Casimir inequalities for the spin-½ Heisenberg J₁–J₄ chain

Each site n ∈ ℤ has a spin Sₙ of length ½ (ħ = 1), and

H = Σₙ [Sₙ·Sₙ₊₁ + Sₙ·Sₙ₊₄].

Bound the ground-state energy per site, e, in exact rationals by adding angular momenta.

Bounds and percentage ranges are rounded outwards (lower ends down, upper ends up), but a fraction's decimal after ≈ is rounded to the nearest. The gap and percentages come from the printed bounds.

Averaged over n, let x = ⟨Sₙ·Sₙ₊₁⟩ and y = ⟨Sₙ·Sₙ₊₄⟩, so that e = x + y. A block here is two groups of spins, with one coupling inside each and one between them. The pairs in a group of total length A add up to [A(A + 1) − Σs(s + 1)]/2, and groups of lengths A ≥ B have a scalar product in [−B(A + 1), AB]. A block's lowest level is a linear inequality on the means, and a linear program combines these.

Single bonds give x ≥ −3/4 and y ≥ −3/4, so e ≥ −3/4 − 3/4 = −3/2 = −1.5.

Blocks of three spins:
- S₁·(S₂ + S₅) ≥ −½×(1 + 1), so x + y ≥ −1 (the last optimum had −3/2).
Then e = (x + y) ≥ −1. An optimal point is x = −1/2, y = −1/2.

Blocks of four spins:
- S₂·(S₁ + S₃ + S₆) ≥ −½×(3/2 + 1), so 2x + y ≥ −5/4 (was −3/2).
- S₅·(S₁ + S₄ + S₉) ≥ −½×(3/2 + 1), so x + 2y ≥ −5/4 (was −3/2).
Then e = (1/3)(2x + y) + (1/3)(x + 2y) ≥ −5/12 − 5/12 = −5/6 ≈ −0.8333. An optimal point is x = −5/12, y = −5/12.

Blocks of five spins:
- S₅·(S₁ + S₄ + S₆ + S₉) ≥ −½×(2 + 1), so x + y ≥ −3/4 (was −5/6).
Then e = (x + y) ≥ −3/4 = −0.75. An optimal point is x = −1/2, y = −1/4. Such blocks of six gain nothing in x and y alone.

Bring in the uncoupled p = ⟨Sₙ·Sₙ₊₂⟩, q = ⟨Sₙ·Sₙ₊₃⟩, r = ⟨Sₙ·Sₙ₊₅⟩ and t = ⟨Sₙ·Sₙ₊₈⟩, which must cancel in the end:
- With S₁ + S₄ + S₆ + S₉ of length 0, 1 or 2, 4 S₅·(S₁ + S₄ + S₆ + S₉) + S₁·S₄ + S₁·S₆ + S₁·S₉ + S₄·S₆ + S₄·S₉ + S₆·S₉ is at least 0 − 3/2 = −3/2, −4 − 1/2 = −9/2 or −6 + 3/2 = −9/2, so 8x + 8y + p + 2q + 2r + t ≥ −9/2.
- With S₁ + S₂ of length 0 or 1, −2 S₄·(S₁ + S₂) + S₁·S₂ is at least 0 − 3/4 = −3/4 or −1 + 1/4 = −3/4, so x − 2p − 2q ≥ −3/4.
- With S₁ + S₅ of length 0 or 1, −2 S₃·(S₁ + S₅) + S₁·S₅ is at least 0 − 3/4 = −3/4 or −1 + 1/4 = −3/4, so y − 4p ≥ −3/4.
- With S₁ + S₃ of length 0 or 1, −2 S₆·(S₁ + S₃) + S₁·S₃ is at least 0 − 3/4 = −3/4 or −1 + 1/4 = −3/4, so p − 2q − 2r ≥ −3/4.
- With S₁ + S₄ of length 0 or 1, −2 S₉·(S₁ + S₄) + S₁·S₄ is at least 0 − 3/4 = −3/4 or −1 + 1/4 = −3/4, so q − 2r − 2t ≥ −3/4.
- S₁·S₉ ≤ ½×½, so t ≤ 1/4.
Then e = (10/83)(8x + 8y + p + 2q + 2r + t) + (3/83)(x − 2p − 2q) + (3/83)(y − 4p) + (8/83)(p − 2q − 2r) + (2/83)(q − 2r − 2t) − (6/83)t ≥ −45/83 − 9/332 − 9/332 − 6/83 − 3/166 − 3/166 = −117/166 ≈ −0.7048. An optimal point is x = −77/332, y = −157/332, p = 23/332, q = 63/332, r = 73/332, t = 1/4.

All two-group blocks of up to six among nine consecutive spins, with 8 unknowns, give e ≥ −0.7019 from 8 inequalities, a separate certificate that is not printed. The uncoupled p, q, r and t were picked with hindsight, by trying subsets of the means in this program's certificate.

From above, take products of blocks in which two groups at full length are coupled to their least total spin. The projection theorem gives the moments, and a bond between blocks has their product. Periods of 1, 2, 3, 4 and 6 sites were searched.
- Single spins, repeated every three sites: point S₁, S₂ up and S₃ down. Then x = (1/4 − 2×1/4)/3 = −1/12 and y = (1/4 − 2×1/4)/3 = −1/12, so e ≤ −1/6 ≈ −0.1667.
- Pairs, repeated every two sites: couple S₁ with S₂ to a singlet, so that ⟨S₁·S₂⟩ = −3/4. Then x = (−3/4 + 0)/2 = −3/8 and y = 0, so e ≤ −3/8 = −0.375.
- Up to four spins, repeated every six sites: couple S₁ + S₆ (spin 1) with S₂ + S₅ (spin 1) to a singlet, so that, for example, ⟨S₁·S₂⟩ = −1/2; couple S₃ with S₄ to a singlet, so that ⟨S₃·S₄⟩ = −3/4. Then x = (−2×1/2 + 3×0 − 3/4)/6 = −7/24 and y = (−2×1/2 + 4×0)/6 = −1/6, so e ≤ −11/24 ≈ −0.4583.

Numerically, weighted clusters of 13 spins certify e ≥ −0.663 (1 s), and a matrix-product state of bond dimension 32 certifies e ≤ −0.612 (0.9 s). The gap between the rational bounds −0.7019 (from all two-group blocks) and −11/24 is 0.244, about 40% of |e| ≈ 0.612. By the numerical bounds, the rational lower bound's own error is 15 to 37% of that gap.

The matrix-product state has x = −0.274, y = −0.339, p = 0.021, q = 0.127, r = 0.158 and t = 0.134 (uncertified). Its excess over −117/166, which includes its own error, is the sum of each inequality's slack times its multiplier:

inequality | slack | multiplier | product
8x + 8y + p + 2q + 2r + t ≥ −9/2 | 0.321 | 10/83 | 0.039
x − 2p − 2q ≥ −3/4 | 0.180 | 3/83 | 0.007
y − 4p ≥ −3/4 | 0.327 | 3/83 | 0.012
p − 2q − 2r ≥ −3/4 | 0.201 | 8/83 | 0.019
q − 2r − 2t ≥ −3/4 | 0.293 | 2/83 | 0.007
t ≤ 1/4 | 0.116 | 6/83 | 0.008

These products, from the rounded means, add up to 0.092.

With coupling J on the y bonds, e = x + Jy. Keep to coupled pairs. Other blocks then matter too:
- S₂·(S₁ + S₃) ≥ −½×(1 + 1), so x ≥ −1/2.
- S₅·(S₁ + S₉) ≥ −½×(1 + 1), so y ≥ −1/2.

J | optimal x, y | e ≥
0 to 1 | −1/2, −1/4 | −1/2 − (1/4)J
1 to 4 | −1/4, −1/2 | −1/4 − (1/2)J